A four-state model of the dipole moment μ_z of H₂AlF, bounded by hand

H₂AlF is planar (yz), with Al–F in that order along the twofold axis z. It has Al–H = 1.58 Å, Al–F = 1.67 Å and ∠HAlF = 117°. Take the Coulomb Hamiltonian Ĥ of 8 electrons (16 more are frozen) in 8 orbitals: 2b₂² 2b₁² 7a₁² 3b₂² of Hartree–Fock (RHF) in cc-pVDZ, and the 4 virtual combinations closest to the STO-3G space. A is the dipole moment μ_z, Σqz over all charges q, about the centre of nuclear charge (in D).

Keep only the RHF determinant Φ and the normalized parts 7a₁ 3b₂ → 8a₁ 4b₂ of ĤΦ, 7a₁ → 8a₁ of AΦ and 3b₂² → 8a₁² of ĤΦ. In that order, rounding defines a finite model. With rows separated by semicolons, the energy above Φ's, in 0.01 Eh, is
H = [0, 9, 0, 6; 9, 152, 0, −18; 0, 0, 61, −10; 6, −18, −10, 102],
and A = −1.782 + 0.1B, with
B = [0, 0, 24, 0; 0, −36, 17, 0; 24, 17, −15, 0; 0, 0, 0, −44].
Enclose ⟨B⟩ in the lowest eigenvector ψ of H, whose eigenvalue is E₀. Bounds are rounded outwards.

The bounds on s² and 2sΔ, and the second proof's energy U, are rounded up before they are used. Widths and the percentage come from the printed numbers.

Without its first row and column, H has Gershgorin discs that start at 152 − 18 = 134, 61 − 10 = 51 and 102 − 18 − 10 = 74. By interlacing, its second eigenvalue is at least β = 51. The discs of B give −56 ≤ B ≤ 26. A trial vector with mean energy U and variance σ² is within an angle of ψ whose sine s obeys s² ≤ σ²/(σ² + (β − U)²). If B has mean b and variance Δ² in it, splitting ψ along and across it gives b − 2sΔ − s²(b + 56) ≤ ⟨B⟩ ≤ b + 2sΔ + s²(26 − b).

Φ itself has U = b = 0, σ² = 9² + 6² = 117 and Δ² = 24² = 576. So s² ≤ 117/(117 + 51²) ≈ 0.0431, 2sΔ ≤ 9.97, and ⟨B⟩ lies in [−13, 12].

First-order perturbation theory gives (1, −9/152, 0/61, −6/102), and 20 times that rounds to v = (20, −1, 0, −1). Then v·v = 402, Hv = (−15, 46, 10, 36) and Bv = (0, 36, 463, 44), so U = −382/402 ≈ −0.95025, σ² = 3737/402 − U² ≈ 8.3930, b = −80/402 ≈ −0.199 and Δ² = 217601/402 − b² ≈ 541.3. So s² ≤ 8.3930/(8.3930 + 51.95²) ≈ 0.00311, 2sΔ ≤ 2.60, and ⟨B⟩ lies in [−3.0, 2.5].

Correcting each entry but the first by its residual over H_ii − U gives (20, −1 − 45/153, −10/62, −1 − 35/103), and 5 times that rounds to v = (100, −6, −1, −7). Then v·v = 10086, Hv = (−96, 114, 9, 4) and Bv = (−24, 199, 2313, 308), so U = −10321/10086 ≈ −1.02330, σ² = 22309/10086 − U² ≈ 1.1647, b = −8063/10086 ≈ −0.799 and Δ² = 5485010/10086 − b² ≈ 543.2. So s² ≤ 1.1647/(1.1647 + 52.023²) ≈ 0.000431, 2sΔ ≤ 0.968, and ⟨B⟩ lies in [−1.8, 0.2].

A second proof needs no gap. If H + λB − L is positive, its mean in ψ gives λ⟨B⟩ ≥ L − E₀ ≥ L − U, with U = −1.0232 from the last v. Each L is just under the lowest eigenvalue of H + λB, found numerically, at the best of 12 round λ of each sign. For λ = 0.02 and L = −1.0528 that matrix is [1.0528, 9, 0.48, 6; 9, 152.3328, 0.34, −18; 0.48, 0.34, 61.7528, −10; 6, −18, −10, 102.1728]. Eliminating from the last row up, exactly but shown rounded, leaves [0.70046, 10.05703, 1.06724; 10.05703, 149.1617, −1.42172; 1.06724, −1.42172, 60.77407], then [0.68171, 10.082; 10.082, 149.12844], and finally 0.68171 − 10.082²/149.12844 ≈ 0.0001. All pivots are positive, so ⟨B⟩ ≥ (−1.0528 + 1.0232)/0.02 = −1.48.

For λ = −0.02 and L = −1.0167 that matrix is [1.0167, 9, −0.48, 6; 9, 153.7367, −0.34, −18; −0.48, −0.34, 62.3167, −10; 6, −18, −10, 103.8967]. Eliminating from the last row up, exactly but shown rounded, leaves [0.6702, 10.03949, 0.0975; 10.03949, 150.61822, −2.07249; 0.0975, −2.07249, 61.35421], then [0.67005, 10.04279; 10.04279, 150.54821], and finally 0.67005 − 10.04279²/150.54821 ≈ 0.0001. All pivots are positive, so ⟨B⟩ ≤ (−1.0167 + 1.0232)/(−0.02) = −0.325.

The second proof's interval is 1.7 times narrower than the first proof's best. Together they put ⟨B⟩ in [−1.48, −0.325], and this model's ⟨A⟩ in [−1.93, −1.8145] D. Diagonalization (uncertified) gives E₀ = −1.0310, a second eigenvalue of 58.6 against β = 51, and ⟨B⟩ = −0.902, of whose size the width is 128%. With all ¹A₁ states of these orbitals, ⟨A⟩ would be −1.80; the bounds cover neither the truncation nor the rounding.